Klein–Gordon levels of a spinless particle in a Coulomb potential with a Gaussian well, from both sides

In the continuum in two dimensions (ħ = c = 1, unit mass), (E − V)²ψ = (1 − ∇²)ψ with V = −1.2/r − 0.3e^(−0.5r²). The less singular solution is taken at r = 0. Bound the lowest positive E for |m| = 2, |m| = 3 and |m| = 4. Errors are relative to the binding energy 1 − E.

Bounds are rounded outwards (lower ones down, upper ones up). Errors come from the printed numbers.

In each sector, and for any φ(r), completing a square gives 1 − ∇² ≥ M = 1 + φ′ + (2|m| + 1)φ/r − φ². A solution needs (E − V)² ≥ M somewhere, and V ≤ 0, so E ≥ inf L with L = V + √M. From above, a trial energy E < 1 is at or above the level once ⟨(E − V)²⟩ ≥ 1 + ⟨p²⟩ in some state, so any reduced radial function u gives E ≤ ⟨V⟩ + √(1 + ⟨p²⟩ − ⟨V²⟩ + ⟨V⟩²). From a simple start, and with coefficients from convex optimization, each step adds the term that does best and can be rounded and proved in interval arithmetic, with near ties going to the shorter formula. A few of the others, picked by rank, are compared with it, using unrounded and uncertified optima. The tables give L at a few radii, the lower bound's error, and the time to round and prove it. Errors are measured from the middle of a validated node count's interval.

Take |m| = 2.
1. With φ = 0.9/r + 0.491, M = 2.79/r² + 1.5712/r + 0.758919 and L ≥ 0.8478, tightest at r ≈ 1.5 and 5.8.
2. Adding r e^(−r) removes 65% of the error. That gain would be 75% as large with r/(1 + r²) and 23% with 1/(0.2 + r). With φ = 0.5/r + 0.52 + 0.46r e^(−r), M = 1.75/r² + 2.08/r + 0.7296 + 2.3e^(−r) − 0.9384r e^(−r) − 0.2116r²e^(−2r) and L ≥ 0.8536, tightest at r ≈ 1.4 and 4.0.
A node count gives 0.856742 < E < 0.856743.
step | L(0.9) | L(2.1) | L(3.9) | L(6.5) | L(10) | error | time
1 | 0.9057 | 0.8583 | 0.8520 | 0.8482 | 0.8516 | 6.2% | 50 ms
2 | 0.8675 | 0.8595 | 0.8537 | 0.8572 | 0.8571 | 2.2% | 0.1 s
u = r^(5/2) e^(−0.68r) has ⟨p²⟩ = 0.4624, ⟨V⟩ ≈ −0.33412 and ⟨V²⟩ ≈ 0.14546, so the root is about 1.19523 and E ≤ 0.8612 (3.1%). u = r^1.83 e^(−0.51r) has ⟨p²⟩ ≈ 0.498528, ⟨V⟩ ≈ −0.344891 and ⟨V²⟩ ≈ 0.173076, so the root is about 1.201833 and E ≤ 0.85695 (0.14%). The Schrödinger level, near 0.8825 with its rest mass, is too high by about 18%.

Take |m| = 3.
1. With φ = 0.46/r + 1/3, M = 2.5484/r² + 152/(75r) + 8/9 and L ≥ 0.9368, tightest at r ≈ 1.3 and 10.
2. Adding e^(−r) removes 94% of the error. That gain would be 94% as large with r/(1 + r²). With φ = 0.27/r + 0.34596 + 0.572e^(−r), M = 1.5471/r² + 2.2349016/r + 0.8803116784 + 3.69512e^(−r)/r − 0.96777824e^(−r) − 0.327184e^(−2r) and L ≥ 0.937925, tightest at r ≈ 5.6 and 13.
3. Adding r e^(−2r) removes 51% of the error. That gain would be 52% as large with e^(−2r). With φ = 0.268/r + 0.34574 + 0.33e^(−r) + 1.42r e^(−2r), M = 1.536176/r² + 2.23486336/r + 0.8804638524 + 2.13312e^(−r)/r − 0.5581884e^(−r) + 10.48998e^(−2r) − 3.8219016r e^(−2r) − 0.9372r e^(−3r) − 2.0164r²e^(−4r) and L ≥ 0.937962, tightest at r ≈ 2.3, 4.8 and 11.
A node count gives 0.93799729 < E < 0.93799730.
step | L(4) | L(6.6) | L(10) | L(15) | L(20) | error | time
1 | 0.9468 | 0.9382 | 0.9369 | 0.9375 | 0.9383 | 1.9% | 60 ms
2 | 0.938776 | 0.937956 | 0.937944 | 0.937930 | 0.937960 | 0.12% | 0.1 s
3 | 0.938083 | 0.938002 | 0.937968 | 0.937979 | 0.938022 | 0.057% | 0.2 s
u = r^(7/2) e^(−0.37r) has ⟨p²⟩ = 0.1369, ⟨V⟩ ≈ −0.1268955 and ⟨V²⟩ ≈ 0.0188175, so the root is about 1.0649812 and E ≤ 0.938086 (0.14%). u = r^3.2 e^(−0.343r) has ⟨p²⟩ ≈ 0.14093370, ⟨V⟩ ≈ −0.12868450 and ⟨V²⟩ ≈ 0.01967747, so the root is about 1.06668455 and E ≤ 0.9380001 (0.0045%).

Take |m| = 4.
1. With φ = 0.32/r + 0.261, M = 2.4576/r² + 2.18196/r + 0.931879 and L ≥ 0.96319, tightest at r ≈ 16.
2. Adding e^(−r) removes 99% of the error. That gain would be 97% as large with r/(1 + r²). With φ = 0.186/r + 0.26783 + 0.38e^(−r), M = 1.453404/r² + 2.31083724/r + 0.9282670911 + 3.27864e^(−r)/r − 0.5835508e^(−r) − 0.1444e^(−2r) and L ≥ 0.9634462, tightest at r ≈ 19.
A node count gives 0.963449670 < E < 0.963449671.
step | L(7) | L(12) | L(17) | L(24) | L(30) | error | time
1 | 0.96600 | 0.96338 | 0.96321 | 0.96344 | 0.96366 | 0.71% | 50 ms
2 | 0.9634471 | 0.9634510 | 0.9634465 | 0.9634472 | 0.9634490 | 0.0095% | 0.2 s
u = r^(9/2) e^(−0.28r) has ⟨p²⟩ = 49/625 = 0.0784, ⟨V⟩ ≈ −0.07466685 and ⟨V²⟩ ≈ 0.00627217, so the root is about 1.03812474 and E ≤ 0.9634579 (0.023%). u = r^4.32 e^(−0.268r) has ⟨p²⟩ ≈ 0.07795034904, ⟨V⟩ ≈ −0.07444469259 and ⟨V²⟩ ≈ 0.00626759717, so the root is about 1.03789438968 and E ≤ 0.963449698 (0.000075%).

Without the node counts, the best bounds above put the steps from one of these levels to the next between 0.0810 and 0.0845, and between 0.025446 and 0.025488.